Cutting a C₂₁H₁₅ radical with four hexagons into fragments: lower bounds in the extended Hubbard model

The molecule is C₂₁H₁₅, with the SMILES [CH2]c1c2ccccc2cc2c1c(C=C)cc1ccccc12. Its 21 carbons, numbered in that order, have one π orbital each, and the 24 bonds are 1–2–…–14, 15–16–…–21, 2–11, 3–8, 10–21, 12–15 and 16–21. The Hamiltonian is H = −t Σ hᵢⱼ + U Σ nᵢ↑nᵢ↓ + V Σ (nᵢ − 1)(nⱼ − 1), where hᵢⱼ = Σσ (c†ᵢσ cⱼσ + h.c.) hops along a bond. Here t = 1, U = 4 and V = 1.5 on the bonds, so energies are in units of t.

We bound E₀, the lowest energy of this finite lattice model with 21 π electrons, using interacting pieces of at most six atoms.

Bounds are rounded outwards (lower ones down, upper ones up, after a tiny safety margin that can shift even round values). Gaps and percentages come from the printed numbers.

From above, the best determinant found gives −15.150 and a matrix-product state of bond dimension 300 gives E₀ ≤ −17.344, with a hopping energy of −25.8. For a lower bound, put xᵢ = nᵢ − 1 and qᵢ = xᵢ²/2. Since Σxᵢ = 0, the on-site terms equal 4Σqᵢ. If H is cut into pieces, E₀ is at least the sum of their lowest eigenvalues, each taken over all electron numbers N and spins S (Anderson's bound).

Start with the bonds. Each term is shared equally among those of the 24 pieces that contain it. Like pieces share a row.

piece | how many | N, S | energy ≥
−h₁₂ + 4q₁ + (4/3)q₂ + (3/2)x₁x₂ | 1 | 2, 0 | −1.5001
−h₂₃ + (4/3)(q₂ + q₃) + (3/2)x₂x₃ | 7 | 2, 0 | −2.0851
−h₃₄ + (4/3)q₃ + 2q₄ + (3/2)x₃x₄ | 9 | 2, 0 | −1.9185
−h₄₅ + 2(q₄ + q₅) + (3/2)x₄x₅ | 6 | 2, 0 | −1.7656
−h₁₃,₁₄ + 2q₁₃ + 4q₁₄ + (3/2)x₁₃x₁₄ | 1 | 2, 0 | −1.3861

So E₀ ≥ −1.5001 − 7×2.0851 − 9×1.9185 − 6×1.7656 − 1.3861 = −45.3420. The pieces' ground states disagree: ⟨q₂⟩ is 0.180 in {1, 2} but 0.260 in {2, 11} (the trial state has 0.179). Moving a little of a term to the piece where it contributes the higher energy raises the sum.

The next table tunes the shares, then adds a free-electron piece that spans the whole graph (its minimum is −Σ|one-electron levels|), and then lets overlapping pieces trade terms Sᵢ·Sⱼ, xᵢxⱼ and longer hops that cancel in the sum. A piece that lies inside a larger one is dropped. A linking piece is a bond that those rings miss, with its neighbours if that makes at most six.

pieces | how many | atoms in each | equal | tuned | free piece | trades | gap/hopping energy | seconds
bonds | 24 | 2 | −45.35 | −45.10 | −27.42 | −27.42 | 39% | 4.0
stars (an atom and its neighbours) | 19 | 3–4 | −24.32 | −20.79 | −20.77 | −20.69 | 13% | 7.4
connected triples | 35 | 3 | −27.91 | −24.80 | −22.64 | −22.39 | 20% | 16
hexagons with linking pieces | 6 | 4–6 | −22.84 | −21.85 | −20.75 | −20.56 | 12% | 18
connected sets of four | 60 | 4 | −28.32 | −20.61 | −20.60 | −19.89 | 9.9% | 110
bonds with all their neighbours | 22 | 4–6 | −24.48 | −20.11 | −20.10 | −19.08 | 6.7% | 120

For the bonds with all their neighbours, the three steps remove 61%, 0.1% and 14% of the equal shares' gap. The connected sets of four end above the hexagons with linking pieces, although the latter have up to six atoms.

Here is a whole certificate on the hexagons with linking pieces, with the shares from the column “free piece” rounded. A piece's slack is its mean in the trial state less its bound.

piece | copies | N, S | energy ≥ | slack
−0.9h₁₂ − 0.5h₂₃ − 0.6h₂,₁₁ + 4q₁ + 4.1q₂ + 0.7q₃ + 0.6q₁₁ + 1.5(x₁x₂ + x₂x₃) + 1.4x₂x₁₁ | 1 | 3, 1/2 or 5, 1/2 | −1.524 | 0.278
−0.2(h₃₈ + h₁₀,₁₁) − 0.4h₈₉ − 0.5h₉,₁₀ − 0.1q₂ + 0.3q₃ + 1.6q₈ + 4q₉ + 2.2q₁₀ + 0.9q₁₁ + 0.1x₂x₁₁ + 0.2x₃x₈ + 1.5(x₈x₉ + x₉x₁₀) + 0.7x₁₀x₁₁ | 1 | 5, 1/2 or 7, 1/2 | −0.925 | 0.511
−0.6(h₃₄ + h₇₈) − 0.2h₃₈ − 0.9h₄₅ − (h₅₆ + h₆₇) + 3q₃ + 4(q₄ + q₅ + q₆ + q₇) + 2.4q₈ + 1.5(x₃x₄ + x₄x₅ + x₅x₆ + x₆x₇ + x₇x₈) + 1.3x₃x₈ | 1 | 6, 0 | −3.223 | 0.445
−0.2(h₁₀,₁₁ + h₁₆,₂₁) − 0.1h₁₀,₂₁ − 0.3h₁₁,₁₂ − 0.4(h₁₂,₁₅ + h₁₅,₁₆) + 1.8q₁₀ + 1.6q₁₁ + 3.7q₁₅ + 1.9q₁₆ + 2q₂₁ + 0.8x₁₀x₁₁ + 1.5(x₁₀x₂₁ + x₁₅x₁₆) + 0.7x₁₂x₁₅ + 0.4x₁₆x₂₁ | 1 | 6, 0 | −1.089 | 0.726
−0.3h₁₁,₁₂ − 0.9h₁₂,₁₃ − 0.4h₁₂,₁₅ − h₁₃,₁₄ + 0.9q₁₁ + 4(q₁₂ + q₁₃ + q₁₄) + 0.3q₁₅ + 1.5(x₁₁x₁₂ + x₁₂x₁₃ + x₁₃x₁₄) + 0.8x₁₂x₁₅ | 1 | 4, 0 or 6, 0 | −1.973 | 0.185
−0.5h₁₆,₁₇ − 0.1h₁₆,₂₁ − (h₁₇,₁₈ + h₁₈,₁₉) − 0.9h₁₉,₂₀ − 0.4h₂₀,₂₁ + 2.1q₁₆ + 4(q₁₇ + q₁₈ + q₁₉ + q₂₀) + 2q₂₁ + 1.5(x₁₆x₁₇ + x₁₇x₁₈ + x₁₈x₁₉ + x₁₉x₂₀ + x₂₀x₂₁) + 1.1x₁₆x₂₁ | 1 | 6, 0 | −2.915 | 0.312
−0.1(h₁₂ + h₄₅ + h₁₂,₁₃ + h₁₉,₂₀) − 0.5(h₂₃ + h₉,₁₀ + h₁₆,₁₇) − 0.4(h₂,₁₁ + h₃₄ + h₇₈ + h₁₁,₁₂) − 0.6(h₃₈ + h₈₉ + h₁₀,₁₁ + h₁₅,₁₆ + h₂₀,₂₁) − 0.9h₁₀,₂₁ − 0.2h₁₂,₁₅ − 0.7h₁₆,₂₁ | 1 | free | −9.249 | 1.095

So E₀ ≥ −1.524 − 0.925 − 3.223 − 1.089 − 1.973 − 2.915 − 9.249 = −20.898. The slacks add up to 3.552, which is this certificate's gap up to rounding, and 31% of that lies in the free piece. The best entry in the table of all the cuts gives −19.08 ≤ E₀ ≤ −17.344.